Ground-state bootstrap of a Kerr oscillator with two-photon driving

A bosonic mode a has, with no cut-off on the number of quanta,
  H = a†²a² + 2a†a − 2(a†² + a²).
Bound its lowest eigenvalue E₀ on both sides.

Bounds, including derived ones, are rounded outwards (lower ones down, upper ones up). Widths and growth factors come from the printed numbers, and keep two significant digits.

Means are taken in a ground state, averaged over a → −a and complex conjugation, so they are real. The equation of motion is
  [a, H] = 2a†a² − 4a† + 2a
For y(m, n) = ⟨a†ᵐaⁿ⟩, stationarity is the recursion
  2(m − n) y(m + 1, n + 1) + 4n y(m + 1, n − 1) + (m − n)(m + n + 1) y(m, n) − 4m y(m − 1, n + 1) + 2n(n − 1) y(m, n − 2) − 2m(m − 1) y(m − 2, n) = 0
Some of its first cases, as ⟨[O, H]⟩ = 0, are
  O = a²: 4⟨a†a³⟩ + 6⟨a²⟩ − 8⟨a†a⟩ − 4 = 0
  O = a†a³: 4⟨a†²a⁴⟩ + 4⟨a⁴⟩ + 10⟨a†a³⟩ − 12⟨a†²a²⟩ − 12⟨a†a⟩ = 0
  O = a⁴: 8⟨a†a⁵⟩ + 20⟨a⁴⟩ − 16⟨a†a³⟩ − 24⟨a²⟩ = 0
  O = a†a⁵: 8⟨a†²a⁶⟩ + 4⟨a⁶⟩ + 28⟨a†a⁵⟩ − 20⟨a†²a⁴⟩ − 40⟨a†a³⟩ = 0
No operator lowers the ground energy, so ⟨O†[H, O]⟩ ≥ 0:
  O = a: −2⟨a†²a²⟩ + 4⟨a²⟩ − 2⟨a†a⟩ ≥ 0
  O = a†: 2⟨a†²a²⟩ − 4⟨a²⟩ + 6⟨a†a⟩ + 2 ≥ 0
  O = a†a: 8⟨a²⟩ ≥ 0
  O = a²: −4⟨a†³a³⟩ + 8⟨a†a³⟩ − 6⟨a†²a²⟩ + 4⟨a²⟩ ≥ 0
  O = a†²: 4⟨a†³a³⟩ − 8⟨a†a³⟩ + 30⟨a†²a²⟩ − 20⟨a²⟩ + 48⟨a†a⟩ + 12 ≥ 0

For a short certificate, H equals −1.8 + Σ v†Gv, where the positive pivots of G's Gaussian elimination show that it is a sum of squares:
  v = (a², 1), G = [1, −1.092; −1.092, 1.216], pivots ≈ 1.0, 0.024
    v†Gv = a†²a² − 1.092(a†² + a²) + 1.216
  v = (a, a†), G = [1.416, −0.908; −0.908, 0.584], pivots ≈ 1.4, 0.0018
    v†Gv = −0.908(a†² + a²) + 2a†a + 0.584
So E₀ ≥ −1.8.

By themselves, squares O†O with O above degree 2 add nothing, since their leading terms can't cancel. They count in the rows that impose both ⟨O†O⟩ ≥ 0 and ⟨O†[H, O]⟩ ≥ 0. The table has the least and greatest ⟨H⟩ that the constraints allow, for all O up to a degree, from exactly checked semidefinite duals. The width between them is relative to 0.594, the best upper bound's gain over the best coherent state, whose energy is about −1.

constraints | free moments | lower | upper | width | seconds
squares only | 5 | −1.774 | none | — | 0.02
both, degree 2 | 5 | −1.774 | −1.217 | 0.94 | 0.04
both, degree 3 | 7 | −1.59503 | −1.507 | 0.15 | 0.05
both, degree 4 | 9 | −1.594493287 | −1.5944887 | 7.7×10⁻⁶ | 0.07
both, degree 5 | 11 | −1.594493214 | −1.594493213 | 1.7×10⁻⁹ | 0.1

A trial state with 70 oscillator states gives E₀ ≤ −1.594493213. With constraints left out at degree 4, each bound's distance from the opposite end of the best interval, [−1.594493214, −1.594493213], grows by the factor in brackets:

restriction | lower | upper
O above degree 2 only annihilates | −1.679 (×1.1×10⁶) | −1.313 (×62000)
O above degree 2 has at most one creation operator | −1.59464 (×2000) | −1.5862 (×1800)
⟨O†[H, O]⟩ ≥ 0 only to degree 3, stationarity kept | −1.594493290 (×1.0) | −1.5944887 (×1.0)
⟨O†O⟩ only to degree 3 | −1.594532 (×520) | −1.561 (×7400)

With ⟨H⟩ at most the trial state's energy, the constraints bound other means, beside uncertified values.

mean of | certified at degree 4 | an optimum with squares only
a†a | [0.60953, 0.60955] | 0.70
a†²a² | [0.92949, 0.92950] | 1.19
a†² + a² | [1.87153, 1.87154] | 2.18

The best coherent state, rounded to a = 1, gives E₀ ≤ −1.000. On the Fock states |0⟩, |2⟩, |4⟩, |6⟩, |8⟩,
  H = [0, −2√2, 0, 0, 0; −2√2, 6, −4√3, 0, 0; 0, −4√3, 20, −2√30, 0; 0, 0, −2√30, 42, −4√14; 0, 0, 0, −4√14, 72],
and the vector (1, 0.56, 0.21, 0.06, 0.01) gives E₀ ≤ −1.5934. The ratio ⟨a†²a²⟩/⟨a†a⟩² is in [2.5016, 2.5019], so the quanta are bunched. The variance of i(a† − a) is in [0.3475, 0.3476], below the vacuum's 1.